Choosing N-representability conditions beyond P, Q and G: 9 electrons in 8 orbitals of CoF(CO)₂⁺ with its C5–O6 bond stretched to 1.35 Å

CoF(CO)₂⁺, trigonal planar at the metal, with its C5–O6 bond stretched from 1.15 to 1.35 Å. It lies in the xy plane. Bond lengths in Å: C3–O4 1.15. We keep 9 electrons in 8 localized ROHF/def2-SVP orbitals of the doublet, and freeze the other 54. Filled in the mean field: 1 = sp(O6), 2 = π(C5–O6), 3 = πz(C3–O4), 4 = πz(C5–O6). Half filled: 5 = dz²(Co). Empty: 6 = πz*(C3–O4), 7 = πz*(C5–O6), 8 = π*(C5–O6).

H = Σ h_pq E_pq + ½ Σ (pq|rs)(E_pq E_rs − δ_qr E_ps), where E_pq = a_p†a_q + b_p†b_q, and a and b annihilate up and down electrons. Our bounds are for this finite model, defined by these rounded integrals, with h_pq = h_qp, (pq|rs) = (qp|rs) = (rs|pq) and all others zero. Repulsion integrals under 2 were replaced by their mean field. All energies are in millihartree.
h11 = −4786, h22 = −4104, h33 = −2380, h44 = −4090, h55 = −2409, h66 = −2000, h77 = −3257, h88 = −3235, h12 = 8, h18 = −1, h25 = 17, h28 = 600, h34 = −2, h36 = 5, h37 = −9, h46 = 17, h47 = 610, h58 = −24, h67 = −12
(11|11) = 888, (11|22) = 628, (11|33) = 101, (11|44) = 624, (11|55) = 155, (11|66) = 111, (11|77) = 436, (11|88) = 430, (22|22) = 616, (22|33) = 113, (22|44) = 561, (22|55) = 189, (22|66) = 126, (22|77) = 456, (22|88) = 483, (33|33) = 635, (33|44) = 113, (33|55) = 201, (33|66) = 535, (33|77) = 130, (33|88) = 132, (44|44) = 610, (44|55) = 190, (44|66) = 126, (44|77) = 488, (44|88) = 453, (55|55) = 941, (55|66) = 262, (55|77) = 263, (55|88) = 264, (66|66) = 566, (66|77) = 150, (66|88) = 152, (77|77) = 544, (77|88) = 498, (88|88) = 542
(12|12) = 85, (14|14) = 84, (17|17) = 43, (18|18) = 41, (24|24) = 26, (27|27) = 13, (28|28) = 143, (36|36) = 150, (47|47) = 146, (48|48) = 13, (78|78) = 23
(11|12) = 3, (11|15) = 4, (11|18) = −2, (11|25) = −5, (11|28) = −205, (11|36) = 8, (11|37) = 2, (11|46) = −5, (11|47) = −208, (11|58) = 5, (22|12) = −2, (22|25) = −4, (22|28) = −122, (22|36) = 11, (22|37) = 2, (22|46) = −4, (22|47) = −106, (22|58) = 5, (33|12) = −2, (33|18) = 2, (33|28) = 13, (33|36) = −110, (33|37) = −4, (33|46) = 3, (33|47) = 13, (44|25) = −3, (44|28) = −102, (44|36) = 11, (44|37) = 2, (44|46) = −5, (44|47) = −122, (44|58) = 4, (55|15) = −4, (55|25) = 3, (55|28) = 45, (55|36) = 44, (55|47) = 46, (55|58) = −8, (55|67) = −4, (66|12) = −2, (66|18) = 2, (66|28) = 17, (66|36) = 14, (66|37) = −4, (66|46) = 3, (66|47) = 17, (66|67) = −2, (77|28) = 20, (77|36) = 16, (77|37) = 3, (77|46) = −4, (77|47) = 29, (77|58) = 3, (77|67) = −2, (88|28) = 32, (88|36) = 16, (88|37) = 2, (88|46) = −3, (88|47) = 23, (88|58) = 4, (88|67) = −2
(12|18) = −58, (14|17) = −58, (24|27) = −9, (24|48) = −9, (24|78) = 16, (25|28) = 3, (25|47) = 2, (27|48) = 13, (27|78) = 4, (28|36) = 3, (28|47) = 118, (36|47) = 3, (47|67) = −2, (48|78) = 5

How cheaply can we bound the energy E of the lowest doublet to within 0.4? The variational 2-RDM (two-electron reduced density matrix) lower bound, or bootstrap, is a semidefinite program. Its unknowns are the one- and two-body moments (expectation values), and it minimizes ⟨H⟩ under conditions that the true state meets. The moments that it finds, the minimizer, need not be those of any state. They can be taken real, and averaged over spin rotations and the changes of orbitals' signs that leave H unchanged. For an open shell, averaging over rotations makes the program smaller but the bound weaker. We start with the sum rules ⟨N⟩ = 9, ⟨E_pq N⟩ = 9⟨E_pq⟩ and ⟨S²⟩ = ¾, and with ⟨O†O⟩ ≥ 0 for every O that removes two electrons (the P condition), adds two (Q) or moves one (G). At each step we try further conditions, going on to larger ones, up to a limit, if none gains much. We shortlist them by their results, and from that list keep the cheapest that meets the target, or else the cheapest that gains at least half as much as the best.

For orbital 1, say, n1 = E11, m1 = 2 − n1, q1 = n1 − 1, S1 is its spin, and z1, s1 and d1 project on zero, single and double occupation. A configuration lists the number of electrons in each orbital. The upper bound comes from a trial state, here the lowest doublet eigenvector, at −20857.221. Its main configurations, with their weights rounded down, are 22221000 87.8%, 21211011 3.7%, 22201020 2.2%, 22021200 2.2%, 20221002 1.9%, 22211010 0.48%. Numbers are computed in floating point unless they are called proved. Proved bounds are rounded outwards. Unproved energies and gains can be off by 1 in their last digit, as we round them so that they add up. Working uses the printed numbers, an expectation value given without working uses the unrounded moments, and a 0 may be a small number rounded.

Step 1. P, Q and G give −20861.629, which leaves a gap of 4.408. We show a few of the moments, rounded, in units of 10⁻⁴. We mostly pick ones that differ a lot from the trial state's, or that a test below depends on.
moment | meaning | trial state | minimizer
d8 | π*(C5–O6) doubly occupied | 235 | 289
m3q5 | holes in πz(C3–O4) times excess electrons in dz²(Co) | 0 | −47
S4·S5 | spin correlation of πz(C5–O6) and dz²(Co) | 0 | 250
S5·S7 | spin correlation of dz²(Co) and πz*(C5–O6) | 0 | 252
S5·S8 | spin correlation of dz²(Co) and π*(C5–O6) | 0 | −699
E82² | a pair from π(C5–O6) to π*(C5–O6) | −2675 | −3027
E82E74 | electrons from π(C5–O6) to π*(C5–O6) and from πz(C5–O6) to πz*(C5–O6) | −3570 | −3816
Against the trial state, the minimizer changes the terms of H that move no electrons by +10.07. Among the others, it saves most on moving two electrons from π(C5–O6) and πz(C5–O6) to πz*(C5–O6) and π*(C5–O6) (−5.99), then a pair from π(C5–O6) to π*(C5–O6) (−5.03), then a pair from πz(C5–O6) to πz*(C5–O6) (−4.96).

Erdahl's T1 condition is ⟨O†O + OO†⟩ ≥ 0 for any sum O of products of three annihilators. The three-body terms cancel. T2 is like T1, but for products of a creator followed by two annihilators. The negative eigenvalues of the whole T1 matrix, over spin orbitals, add up to −3074 in those units, with most weight on products of the orbitals 258 (29%), 457 (21%), 458 (12%) and 257 (7%). Those of T2 add up to −10168, led by 8†58 (11%), 5†28 (9%), 5†47 (6%) and 5†48 (4%).

To find the numbered tests, we scan thousands of simple inequalities at the minimizer, and pick a few that it breaks, favouring short ones with a large estimated gain.

(1) An orbital that is empty or doubly occupied acts as a spin ½ (Anderson's pseudospin), which adding a pair flips. W = ¼[(n3 − 1)(n5 − 1) + (E35² + E53²)] is a product of the pseudospins of πz(C3–O4) and dz²(Co). It is ¼ or −¾ if neither is singly occupied, and otherwise 0. So W ≤ ¼(1 − s5).
⟨¼(1 − s5) − W⟩ = ⟨¼ − ¼ q5 − ¼ s5 + ¼ m3q5 − ½ E53²⟩ = 2500 − ¼(−4) − ¼(9994) + ¼(−47) − ½(0) = −9.25, which is impossible. The trial state gives 0.1.

(2) W = 2 S2·S8 + S5·S8 vanishes unless π*(C5–O6) has an unpaired electron. If only orbital 2 has one too, W ≥ −3/2, and if only 5 has, W ≥ −¾. If both have, W is ¾ in the quartet and −¾ ± ½√3 in the doublets. So, rounding down, W ≥ −(13/8) s8.
⟨(13/8) s8 + 2 S2·S8 + S5·S8⟩ = (13/8)(464) + 2(−314) + (−699) = −573, which is impossible. The trial state gives 95.

Braces limit O to some orbitals. Three sets in braces give the orbitals for each of O's three factors. Doublet or quartet limits O to that spin. We can ask that a few orbitals have a positive reduced density matrix, with only the electron numbers and spins that the other orbitals can complete. Its higher moments are new unknowns, shared with any other condition on those orbitals.
A condition's cost is its number of Lagrange multipliers: one for an equation or inequality, and r(r + 1)/2 for each spin block with r rows, which makes 6304 for P, Q and G. Its least eigenvalue is that of its matrix at the current minimizer, in the moments' units, with a row for each distinct product of operators. Its gain is the rise in the bound when we add it and solve again. A density matrix has a row for each allowed state. Higher moments are chosen to make the least eigenvalue as large as possible, even where kept conditions share them.
To search for good orbitals for a type of condition, we estimate the gains of many choices, solve with up to three of the most promising, and list the best. Other candidates may just take the orbitals of a numbered test. In all we solve with 16 conditions, and list 11.
condition | cost | least eigenvalue | gain
T2 on {4,5} | 39 | −114 | 0.073
(1) for every choice of orbitals | 56 | – | 0.154
T1 on {5}{5,7}{4,5,6,8} | 61 | −324 | 0.253
density matrix of {3,4,5} | 105 | −17 | 0.163
density matrix of {2,5,8} | 105 | −19 | 0.159
T1 on {5,6}{5,7}{4,5,8} | 199 | −325 | 0.254
density matrices of {3,4,5}, {3,5,6}, {4,5,7} and {4,7,8} | 420 | −30 | 0.342
quartet T1 on {1,2,3,4,6,7,8} | 630 | −13 | 0.136
quartet T2 on {2,4,7,8}†{2,5,7,8}{4,5,7,8} | 820 | −307 | 0.371
T1 on {2,4,5,7,8} | 875 | −325 | 0.411
density matrices of {2,4,7,8} and {3,4,5,7} | 1888 | −7.7 | 3.528
We keep the density matrices of {2,4,7,8} and {3,4,5,7}, and the gap falls to 0.880.

Step 2.
moment | meaning | trial state | minimizer
q5n8 | excess electrons in dz²(Co) times electrons in π*(C5–O6) | 0 | −24
S2·S5 | spin correlation of π(C5–O6) and dz²(Co) | 0 | −143
S5·S8 | spin correlation of dz²(Co) and π*(C5–O6) | 0 | 73
E85² | a pair from dz²(Co) to π*(C5–O6) | 0 | −2
E82E74 | electrons from π(C5–O6) to π*(C5–O6) and from πz(C5–O6) to πz*(C5–O6) | −3570 | −3594

The negative eigenvalues of T1 add up to −924, led by 356 (17%), 457 (9%), 258 (9%) and 236 (6%).

(3) W = ¼[(n5 − 1)(n8 − 1) + (E58² + E85²)] is a product of the pseudospins of dz²(Co) and π*(C5–O6). It is ¼ or −¾ if neither is singly occupied, and otherwise 0. So W ≥ −¾(1 − s5).
⟨¾(1 − s5) + W⟩ = ⟨¾ − ¼ q5 − ¾ s5 + ¼ q5n8 + ½ E85²⟩ = 7500 − ¼(0) − ¾(9998) + ¼(−24) + ½(−2) = −5.5, which is impossible. The trial state gives 0.3.

(4) An odd number of electrons in π*(C5–O6) leaves a net spin. With Y = 2 q5 + n8 − 1 and T = 2 S1 − S8, Y + 2Tz is odd, so its square is at least 1, and averaging over rotations gives 3Y² + 4T² ≥ 3.
⟨Y²⟩ = ⟨5 − 4 q5 − n8 − 4 s5 + 2 d8 + 4 q5n8⟩ = 50000 − 4(0) − 926 − 4(9998) + 2(238) + 4(−24) = 9462
⟨T²⟩ = ⟨3 s1 + ¾ s8 − 4 S1·S8⟩ = 3(0) + ¾(450) − 4(0) = 337.5
⟨3Y² + 4T² − 3⟩ = 3(9462) + 4(337.5) − 30000 = −264, which is impossible. The trial state gives 3.6.

We solve with 8 conditions, and list 7.
condition | cost | least eigenvalue | gain
(4) alone | 1 | – | 0.056
T1 on {5}{5,8}{7,8} | 16 | −11 | 0.065
(3) for every choice of orbitals | 56 | – | 0.003
density matrix of {1,5,8} | 105 | −0.69 | 0.066
density matrix of {2,5,7} | 105 | −0.75 | 0.056
T1 on {2,4,5,7,8} | 875 | −30 | 0.179
quartet T1 | 1596 | −20 | 0.092
We keep T1 on {2,4,5,7,8}, and the gap falls to 0.701.

Step 3.
moment | meaning | trial state | minimizer
z1 | sp(O6) empty | 7 | 9
S1·S5 | spin correlation of sp(O6) and dz²(Co) | 0 | −12
S2·S5 | spin correlation of π(C5–O6) and dz²(Co) | 0 | −51
S5·S8 | spin correlation of dz²(Co) and π*(C5–O6) | 0 | 32
E82E74 | electrons from π(C5–O6) to π*(C5–O6) and from πz(C5–O6) to πz*(C5–O6) | −3570 | −3586

The negative eigenvalues of T1 add up to −437, led by 356 (24%), 346 (6%), 457 (6%) and 236 (5%). Those of T2 add up to −2163, led by 6†56 (5%), 5†36 (4%), 6†36 (3%) and 3†35 (3%).

(5) The spin of dz²(Co) can couple to sp(O6) only while that holds one electron, and S1·S5 is −¾ in a singlet and ¼ in a triplet. So S1·S5 ≥ −¾ s1.
⟨¾ s1 + S1·S5⟩ = ¾(0) + (−12) = −12, which is impossible. The trial state gives 0.

T2′ extends T2 by letting each of its two squares add its own single annihilators, on any of the same orbitals, to O.
We solve with 18 conditions, and list 12.
condition | cost | least eigenvalue | gain
(5) alone | 1 | – | 0.002
density matrix of {1,5} | 15 | −2.1 | 0.004
density matrices of {1,2,5}, {1,4,5}, {1,5,8} and {3,5,6} | 420 | −3.3 | 0.017
density matrix of {2,3,6,8} | 944 | −0.12 | 0.090
quartet T1 | 1596 | −11 | 0.019
T1 on {2,5,8}{4,6,8}{2,3,5,7,8} | 1987 | −26 | 0.038
T2 on {2,3,6,8} | 2380 | −6.9 | 0.045
T1 on {1,2,4,6,7,8} | 2695 | −6.6 | 0.086
T2′ on {2,3,6,8}†{6,8}{3,5,6,7} | 3034 | −33 | 0.052
T1 on {2,3,6,7}{4,5,6,7,8}{3,4,5,6,7,8} | 5348 | −42 | 0.058
quartet T2 on {2,3,4,6,7,8}†{2,4,5,6,7,8}{3,4,5,6,7,8} | 8001 | −16 | 0.096
all of T1 | 15792 | −42 | 0.157
We keep the density matrix of {2,3,6,8}, and the gap falls to 0.611.

Step 4.
moment | meaning | trial state | minimizer
S2·S5 | spin correlation of π(C5–O6) and dz²(Co) | 0 | −30
S3·S5 | spin correlation of πz(C3–O4) and dz²(Co) | 0 | 5
S5·S6 | spin correlation of dz²(Co) and πz*(C3–O4) | 0 | 18
E74 | an electron from πz(C5–O6) to πz*(C5–O6) | 406 | 419
E82E74 | electrons from π(C5–O6) to π*(C5–O6) and from πz(C5–O6) to πz*(C5–O6) | −3570 | −3589
Against the trial state, the minimizer changes the terms of H that move no electrons by +1.35. Among the others, it saves most on moving two electrons from π(C5–O6) and πz(C5–O6) to πz*(C5–O6) and π*(C5–O6) (−0.44), then an electron from πz(C5–O6) to πz*(C5–O6) (−0.27), then a pair from sp(O6) to πz*(C5–O6) (−0.25).

The negative eigenvalues of T1 add up to −538, led by 356 (24%), 355 (6%), 478 (6%) and 468 (5%). Those of T2 add up to −2484, led by 3†35 (4%), 5†28 (4%), 6†56 (3%) and 5†36 (3%).

(6) This tests the spins and occupations of πz(C3–O4), dz²(Co) and πz*(C3–O4) with the T2′ operators u = E65a6 and v = a3E35, writing (u,v) for ⟨u†v + vu†⟩.
(u,u) = ⟨n6 − d6 − 2 S5·S6⟩ = 533 − 254 − 2(18) = 243
(v,v) = ⟨m3 − z3 − 2 S3·S5⟩ = 530 − 254 − 2(5) = 266
(u,v) = ⟨−¼ m3n6 + S3·S6⟩ = −¼(1037) + (−17) ≈ −276
For O = u + v, (O,O) = 243 + 266 + 2(−276) = −43, which is impossible. The trial state gives 0.6.

We solve with 9 conditions, and list 8.
condition | cost | least eigenvalue | gain
(6) alone | 1 | – | 0.003
density matrix of {3,5,6} | 105 | −2.2 | 0.018
density matrix of {2,4,5,8} | 944 | −0.18 | 0.125
T2 on {1,2,4,7,8} | 9150 | −2.7 | 0.075
T2′ on {2,4,5,7,8}†{2,5,7,8}{2,4,5,7,8} | 9790 | −55 | 0.156
all of T1 | 15792 | −42 | 0.144
T2 on {1,2,4,5,7,8} | 27531 | −42 | 0.259
T2′ on {1,2,4,5,7,8} | 30201 | −59 | 0.296
We keep T2 on {1,2,4,5,7,8}, and the gap falls to 0.352.

These four additions cost 31238, and meet the target. Leaving out each addition in turn would lose 0.957, 0.000, 0.115 and 0.259. So T1 on {2,4,5,7,8}, the costliest that the target can spare, could now be dropped, which would save 875 and leave a gap of 0.352. For comparison, P, Q and G would leave 3.689 with all of T1 at a cost of 15792, or 0.874 with all of T2′ at a cost of 164856.

For the member of the multiplet with Sz = S, which S₊ annihilates, instead of the average over rotations, P, Q and G alone would cost 18200 and leave an energy gap of 4.150.

For the conditions that we kept, the Lagrange multipliers write H as a constant plus terms with nonnegative expectation values (a sum-of-squares certificate, too long to print). Rounding them and the trial state, checking in exact arithmetic and rounding the result outwards proves −20857.575 ≤ E ≤ −20857.221.
Evaluating the certificate in the trial state shows where the remaining gap is, rounded so as to add up: 0.027 in P, 0.022 in Q, 0.190 in G, 0.041 in the density matrices of {2,4,7,8} and {3,4,5,7}, 0.022 in the density matrix of {2,3,6,8} and 0.050 in T2 on {1,2,4,5,7,8}. The other condition has under 0.001.